Ground-state bootstrap of coupled anharmonic modes

On the whole of ℝ², with ħ = 1, H = ½(p_x² + p_y²) + V and
  V = 0.1x⁴ − y² + y⁴ + 0.1xy.
Bound the ground energy E₀ on both sides.

Bounds, including derived ones, are rounded outwards (lower ones down, upper ones up). Widths and growth factors come from the printed numbers, and keep two significant digits.

The ground state is invariant under (x, y) → (−x, −y). The partial derivatives of V are
  V_x = 0.4x³ + 0.1y
  V_y = 4y³ + 0.1x − 2y
Stationarity, ⟨[H, O]⟩ = 0, gives
  O = xp_x: ⟨p_x²⟩ = 0.4⟨x⁴⟩ + 0.1⟨xy⟩
  O = yp_y: ⟨p_y²⟩ = 4⟨y⁴⟩ + 0.1⟨xy⟩ − 2⟨y²⟩
  O = xp_y − yp_x: −0.4⟨x³y⟩ + 4⟨xy³⟩ + 0.1⟨x²⟩ − 2⟨xy⟩ − 0.1⟨y²⟩ = 0
So E₀ = ⟨ε⟩, with ε = 0.3x⁴ + 3y⁴ + 0.2xy − 2y².

Every state has ⟨O†O⟩ ≥ 0, and the ground state also has ⟨O†[H, O]⟩ ≥ 0, as O cannot lower its energy. For O = ∂_x + W, with a polynomial W, these are ⟨P⟩ ≥ 0 and ⟨N⟩ ≥ 0, where
  P = xV_x + W² − W_x, N = ½V_xx − 2WV_x + 0.5|∇W|², and likewise in the other variables.

From below:
  O = ∂_x + 0.6x + 0.1y: P₁ = 0.4x⁴ + 0.36x² + 0.22xy + 0.01y² − 0.6
  O = ∂_y + 0.1x + 0.8y: P₂ = 4y⁴ + 0.01x² + 0.26xy − 1.36y² − 0.8
  ε − 0.5P₁ − 0.5P₂ = 0.1x⁴ + y⁴ − 0.185x² − 0.04xy − 1.325y² + 0.7
This equals 0.12 + Σ vᵀGv, where the positive pivots of G's Gaussian elimination show that it is a sum of squares:
  v = (y², x², 1), G = [1, 0, −0.6775; 0, 0.1, −0.1025; −0.6775, −0.1025, 0.58], pivots ≈ 1.0, 0.10, 0.016
  v = (y, x), G = [0.03, −0.02; −0.02, 0.02], pivots ≈ 0.030, 0.0067
Hence E₀ ≥ 0.12.

From above:
  O = ∂_x + 1.2x: N₃ = −0.96x⁴ + 0.6x² − 0.24xy + 0.72
  O = ∂_y + 3y: N₄ = −24y⁴ − 0.6xy + 18y² + 3.5
  −ε − 0.44N₃ − 0.14N₄ = 0.1224x⁴ + 0.36y⁴ − 0.264x² − 0.0104xy − 0.52y² − 0.8068
This equals −1.17 + Σ vᵀGv:
  v = (y², x², 1), G = [0.36, 0, −0.2645; 0, 0.1224, −0.135; −0.2645, −0.135, 0.3632], pivots ≈ 0.36, 0.12, 0.020
  v = (y, x), G = [0.009, −0.0052; −0.0052, 0.006], pivots ≈ 0.0090, 0.0030
Hence E₀ ≤ 1.17.

Give weight 1 to x and y and weight 2 to each momentum. Both conditions, for all O up to a total weight, and stationarity, for products of two such O, form a semidefinite program in the moments. Its least and greatest ⟨H⟩ bound E₀, and its duals are checked exactly. The width between the bounds is relative to the zero-point energy, E₀ − min V ≈ 0.927.

constraints | free moments | lower | upper | width | seconds
⟨V⟩ with position moments only | 8 | −0.2802 | none | — | 0.01
weight 2, without ⟨O†[H, O]⟩ ≥ 0 | 7 | 0.180 | none | — | 0.01
weight 2 (8 operators) | 7 | 0.180 | 1.119 | 1.0 | 0.04
weight 3 (16 operators) | 15 | 0.6381 | 0.741 | 0.11 | 0.07
weight 4 (30 operators) | 24 | 0.646821 | 0.6502 | 0.0036 | 0.2
weight 5 (50 operators) | 39 | 0.64687649 | 0.646889 | 1.3×10⁻⁵ | 0.7
weight 6 (80 operators) | 55 | 0.646876746 | 0.646876835 | 9.6×10⁻⁸ | 3

Trial states give E₀ ≤ 0.6481 (Hartree product) and E₀ ≤ 0.646876751 (44 oscillator states a variable). The bootstrap's upper bound passes the first at weight 5.

With constraints left out at weight 4, each bound's distance from the opposite end of the best interval, [0.646876746, 0.646876751], grows by the factor in brackets:

restriction | lower | upper
momenta appear in no product | 0.632 (×270) | 1.114 (×140)
no product of two momenta | 0.64635 (×9.4) | 0.6504 (×1.1)
no O above weight 2 mixes variables | 0.646802 (×1.3) | 0.6505 (×1.1)
⟨O†O⟩ only without momenta | 0.307 (×6100) | 0.836 (×57)
no O of weight 4 acts on x | 0.64588 (×18) | 0.661 (×4.2)

The same constraints bound other means. The further columns are uncertified.

mean of | certified at weight 4 | a loose optimum at weight 2, without ⟨O†[H, O]⟩ ≥ 0 | Hartree product state
x² | [0.6190, 0.6210] | 0.8664 | 0.62
y² | [0.3785, 0.3841] | 0.65 | 0.38
xy | [−0.0236, −0.0216] | −0.082 | 0 within 10⁻⁴
x⁴ | [1.0385, 1.0397] | 0.7506 | 1.03
p_x² | [0.41322, 0.41353] | 0.29 | 0.41

The loose optimum has ⟨x⁴⟩/⟨x²⟩² = 1.00, as if |x| took a single value, while the true ratio is in [2.692, 2.714]. The covariance of x and y is in [−0.0236, −0.0216], so they are anticorrelated. The harmonic approximation min V + ½Σω, with min V ≈ −0.2802 and ω ≈ 0.617, 2.059, gives 1.0578, which is provably too high.